A bulk donor with Weyl spin–orbit coupling, in a Zeeman field

In effective atomic units, H = ½p² + σ·p − ½σ_z − 1/r, with Pauli matrices σ. Enclose E, the second level with J_z = L_z + σ_z/2 = 1/2, in the 3D continuum.

Bounds are rounded outwards (lower ones down, upper ones up). Gaps and percentages come from the printed numbers.

Without the attraction, H₀ has the lowest band ½p² − √(p_x² + p_y² + (p_z − 0.5)²). At its minimum the spin lies along the field, and the energy is E₀ = −1²/2 − 0.5 = −1.

Giving 0.165p² to the attraction puts its second level in this sector, n = 2, at −0.125/0.33. Then the band of H₀ − 0.165p² starts at −1²/1.34 − 0.5 = −167/134. Together, E ≥ −1.6251.

To prove E ≥ ε, show that H − ε has at most one negative eigenvalue. For a share t of the kinetic energy, write H − ε = [t(p² + λ²)/2 − 1/r] + W. The bracket is diagonal in the Sturmians, which are Coulomb functions with the common exponent λ and ⟨1/r⟩ = 1, here times i^ℓ. Its entries are tλn − 1, with n = radial nodes + ℓ + 1, so only the first few are negative. If W ≥ 0, then W ≥ WP(PWP)⁻¹PW for any projector P (Aronszajn), and with P on a few Sturmians that leaves a finite matrix.

Now P takes all Sturmians with n ≤ N. The upper bound is Rayleigh–Ritz's in the same shells, with its own λ, and both are checked in interval arithmetic.
N | functions | λ | t | lower | upper | gap/binding | seconds, given λ
2 | 4 | 1.5 | 0.27 | −1.49 | −0.62 | 3.8 | 0.009
3 | 9 | 1.5 | 0.21 | −1.37 | −1.04 | 1.4 | 0.009
5 | 25 | 1.2 | 0.19 | −1.258 | −1.204 | 0.23 | 0.01
7 | 49 | 1.2 | 0.176 | −1.2343 | −1.2266 | 0.033 | 0.02
10 | 100 | 1.2 | 0.173 | −1.23038 | −1.23003 | 0.0015 | 0.03
14 | 196 | 1.2 | 0.17 | −1.2302043 | −1.2302000 | 1.9e-5 | 0.04
20 | 400 | 1.2 | 0.17 | −1.2302021160 | −1.2302021115 | 2.0e-8 | 0.2
The binding energy obeys 0.2302021115 ≤ E₀ − E ≤ 0.2302021160, and relative gaps use its lower end. The earlier lower bound falls short of the best upper one by 172% (shared kinetic energy).

Keeping only the lowest angular momenta, at N = 14 and the same λ, with t searched afresh:
max ℓ | its weight in ψ at N = 20 (uncertified) | lower | upper
0 | 0.0470 | −1.67 | −0.62
1 | 0.1828 | −1.40 | −1.08
2 | 0.3799 | −1.34 | −1.156
3 | 0.2576 | −1.279 | −1.193
4 | 0.0978 | −1.248 | −1.220

The best Ritz function's moments (uncertified) are ⟨1/r⟩ ≈ 0.427, ⟨r⟩ ≈ 3.17, ⟨σ·p⟩ ≈ −1.18 and ⟨σ_z⟩ ≈ 0.854.

Other levels, bounded the same way:
sector | level | lower | upper | level − E ≥ | ≤
J_z = −1/2 | 1 | −1.37328 | −1.37327 | −0.14308 | −0.14306
J_z = 3/2 | 1 | −1.25430 | −1.25427 | −0.02410 | −0.02406
J_z = −3/2 | 1 | −1.14260 | −1.14259 | 0.08760 | 0.08762
J_z = 1/2 | 1 | −1.75506 | −1.75505 | −0.52486 | −0.52484

Varying a factor on the coupling:
factor | E₀ | binding at least | at most
0.3 | −0.545 | 0.13594 | 0.13595
0.7 | −0.745 | 0.18082 | 0.18083
1 | −1 | 0.23020 | 0.23021
1.4 | −1.48 | 0.30752 | 0.30753